Cutting a 12-site piece of the triangular lattice into fragments: lower bounds in the Hubbard model

The sites, with one orbital each, lie on a triangular grid:

 1       2       3
   4   5   6   7   8
     9  10  11
          12

The 19 nearest-neighbour bonds are 4–5–6–7–8, 9–10–11–12, 1–4, 2–5, 2–6, 3–7, 3–8, 4–9, 5–9, 5–10, 6–10, 6–11, 7–11 and 10–12. The Hamiltonian is H = −t Σ hᵢⱼ + U Σ nᵢ↑nᵢ↓, where hᵢⱼ = Σσ (c†ᵢσ cⱼσ + h.c.) hops along a bond. Here t = 1 and U = 6, so energies are in units of t.

We bound E₀, the lowest energy of this finite lattice model with 11 electrons, using interacting pieces of at most six sites.

Bounds are rounded outwards (lower ones down, upper ones up, after a tiny safety margin that can shift even round values), unless marked “about”. Gaps and percentages come from the printed numbers.

From above, the best determinant found gives −6.849 and a Lanczos vector of spin 1/2 over 731,808 determinants gives E₀ ≤ −8.838, with a hopping energy of −13.2. For a lower bound, put xᵢ = nᵢ − 1 and qᵢ = xᵢ²/2. Since Σxᵢ = −1, the on-site terms equal 6Σqᵢ − 3, and any multiple μ(Σxᵢ + 1) can be subtracted. If H is cut into pieces, E₀ is at least the sum of their lowest eigenvalues, each taken over all electron numbers N and spins S (Anderson's bound).

Start with the bonds. Each term is shared equally among those of the 19 pieces that contain it. Here μ = −3. Like pieces share a row.

piece | how many | N, S | energy ≥
−h₁₄ + 6q₁ + 2q₄ + 3x₁ + x₄ | 1 | 1, 1/2 | −1.00001
−h₂₅ + 3q₂ + 1.2q₅ + 1.5x₂ + 0.6x₅ | 3 | 2, 0 | −1.27564
−h₃₇ + 3q₃ + (3/2)q₇ + (3/2)x₃ + (3/4)x₇ | 3 | 2, 0 | −1.21222
−h₃₈ + 3(q₃ + q₈) + (3/2)(x₃ + x₈) | 1 | 1, 1/2 or 2, 0 | −1.00001
−h₄₅ + 2q₄ + 1.2q₅ + x₄ + 0.6x₅ | 3 | 2, 0 | −1.37114
−h₄₉ + 2(q₄ + q₉) + x₄ + x₉ | 1 | 2, 0 | −1.23607
−h₅₆ + 1.2(q₅ + q₆) + 0.6(x₅ + x₆) | 3 | 2, 0 | −1.48807
−h₆₇ + 1.2q₆ + 1.5q₇ + 0.6x₆ + 0.75x₇ | 3 | 2, 0 | −1.43859
−h₇,₁₁ + (3/2)(q₇ + q₁₁) + (3/4)(x₇ + x₁₁) | 1 | 2, 0 | −1.38601

So E₀ ≥ −1.00001 − 3×1.27564 − 3×1.21222 − 1.00001 − 3×1.37114 − 1.23607 − 3×1.48807 − 3×1.43859 − 1.38601 = −24.97908. The pieces' ground states disagree: ⟨q₄⟩ is 0.138 in {4, 9} but 0.250 in {1, 4} (the symmetry-averaged trial state has 0.081). Moving a little of a term to the piece where it contributes the higher energy raises the sum.

The next table tunes the shares, then adds a free-electron piece that spans the whole graph (its minimum is −Σ|one-electron levels|), and then lets overlapping pieces trade terms Sᵢ·Sⱼ, xᵢxⱼ and longer hops that cancel in the sum. Each entry has its own tuned μ. A piece that lies inside a larger one is dropped. A linking piece is a bond that those rings miss, with its neighbours if that makes at most six.

pieces | how many | sites in each | equal | tuned | free piece | trades | gap/hopping energy | seconds
bonds | 19 | 2 | −24.98 | −24.60 | −15.12 | −15.12 | 48% | 1.2
stars (a site and its neighbours) | 6 | 4–6 | −10.94 | −9.85 | −9.85 | −9.73 | 6.8% | 13
connected triples | 36 | 3 | −17.64 | −12.91 | −12.17 | −12.01 | 24% | 9.2
connected sets of four | 67 | 4 | −16.30 | −10.69 | −10.69 | −10.56 | 13% | 160
fused triangles (joined in pairs where they share a bond) with linking pieces | 8 | 3–4 | −12.37 | −10.86 | −10.84 | −10.74 | 14% | 2.0

For the stars, the three steps remove 52%, 0% and 6% of the equal shares' gap. Without the free piece, the tuned bonds do worse than simply dropping U, which gives about −17.97.

Here is a whole certificate on the stars, with the shares from the column “tuned” rounded. Here μ = −0.41, which leaves a constant of −2.59. A piece's slack is its mean in the trial state less its bound.

piece | copies | N, S | energy ≥ | slack
−h₁₄ − 0.44h₄₅ − 0.5h₄₉ − 0.12h₅₉ + 6q₁ + 4.38q₄ + 0.08q₅ + 0.48q₉ + 0.41x₁ + 0.45x₄ − 0.04x₅ − 0.02x₉ | 1 | 4, 1 | −0.975 | 0.075
−0.76h₂₅ − 0.3h₂₆ − 0.56(h₄₅ + h₉,₁₀) − 0.5h₄₉ − 0.49h₅₆ − 0.85h₅₉ − 0.69h₅,₁₀ − 0.2h₆,₁₀ + 3.25q₂ + 1.62q₄ + 4.85q₅ + 0.97q₆ + 4.69q₉ + 1.47q₁₀ + 0.25x₂ − 0.04x₄ + 0.51x₅ − 0.07x₆ + 0.26x₉ + 0.04x₁₀ | 1 | 5, 1/2 | −1.692 | 0.289
−0.24h₂₅ − 0.7h₂₆ − 0.46h₅₆ − 0.07h₅,₁₀ − 0.57h₆₇ − 0.27h₆,₁₀ − 0.42h₆,₁₁ − 0.16h₇,₁₁ − 0.08h₁₀,₁₁ + 2.75q₂ + 0.81q₅ + 3.73q₆ + 1.19q₇ + 0.21q₁₀ + 0.87q₁₁ + 0.16x₂ − 0.06x₅ + 0.45x₆ + 0.07x₇ − 0.04x₁₁ | 1 | 6, 0 | −1.156 | 0.166
−(h₃₇ + h₃₈ + h₇₈) − 0.17h₆₇ − 0.03h₆,₁₁ − 0.19h₇,₁₁ + 6(q₃ + q₈) + 0.27q₆ + 3.11q₇ + 0.36q₁₁ + 0.41(x₃ + x₈) + 0.03x₆ + 0.12x₇ + 0.06x₁₁ | 1 | 5, 1/2 | −1.224 | 0.099
−0.05h₅₆ − 0.03h₅₉ − 0.24h₅,₁₀ − 0.23h₆,₁₀ − 0.1h₆,₁₁ − 0.44h₉,₁₀ − 0.43h₁₀,₁₁ − 0.65h₁₀,₁₂ − 0.27h₁₁,₁₂ + 0.26q₅ + 0.18q₆ + 0.83q₉ + 3.38q₁₀ + 0.86q₁₁ + 2.8q₁₂ + 0.01x₆ + 0.17(x₉ + x₁₂) + 0.4x₁₀ − 0.03x₁₁ | 1 | 5, 1/2 | −0.933 | 0.171
−0.26h₆₇ − 0.3h₆,₁₀ − 0.45h₆,₁₁ − 0.65h₇,₁₁ − 0.49h₁₀,₁₁ − 0.35h₁₀,₁₂ − 0.73h₁₁,₁₂ + 0.85q₆ + 1.7q₇ + 0.94q₁₀ + 3.91q₁₁ + 3.2q₁₂ − 0.01x₆ + 0.22x₇ − 0.03x₁₀ + 0.42x₁₁ + 0.24x₁₂ | 1 | 5, 1/2 | −1.281 | 0.214

So E₀ ≥ −2.59 − 0.975 − 1.692 − 1.156 − 1.224 − 0.933 − 1.281 = −9.851. The slacks add up to 1.014, which is this certificate's gap up to rounding, and 29% of that lies in the piece on {2, 4, 5, 6, 9, 10}. The best entry in the table of all the cuts gives −9.73 ≤ E₀ ≤ −8.838.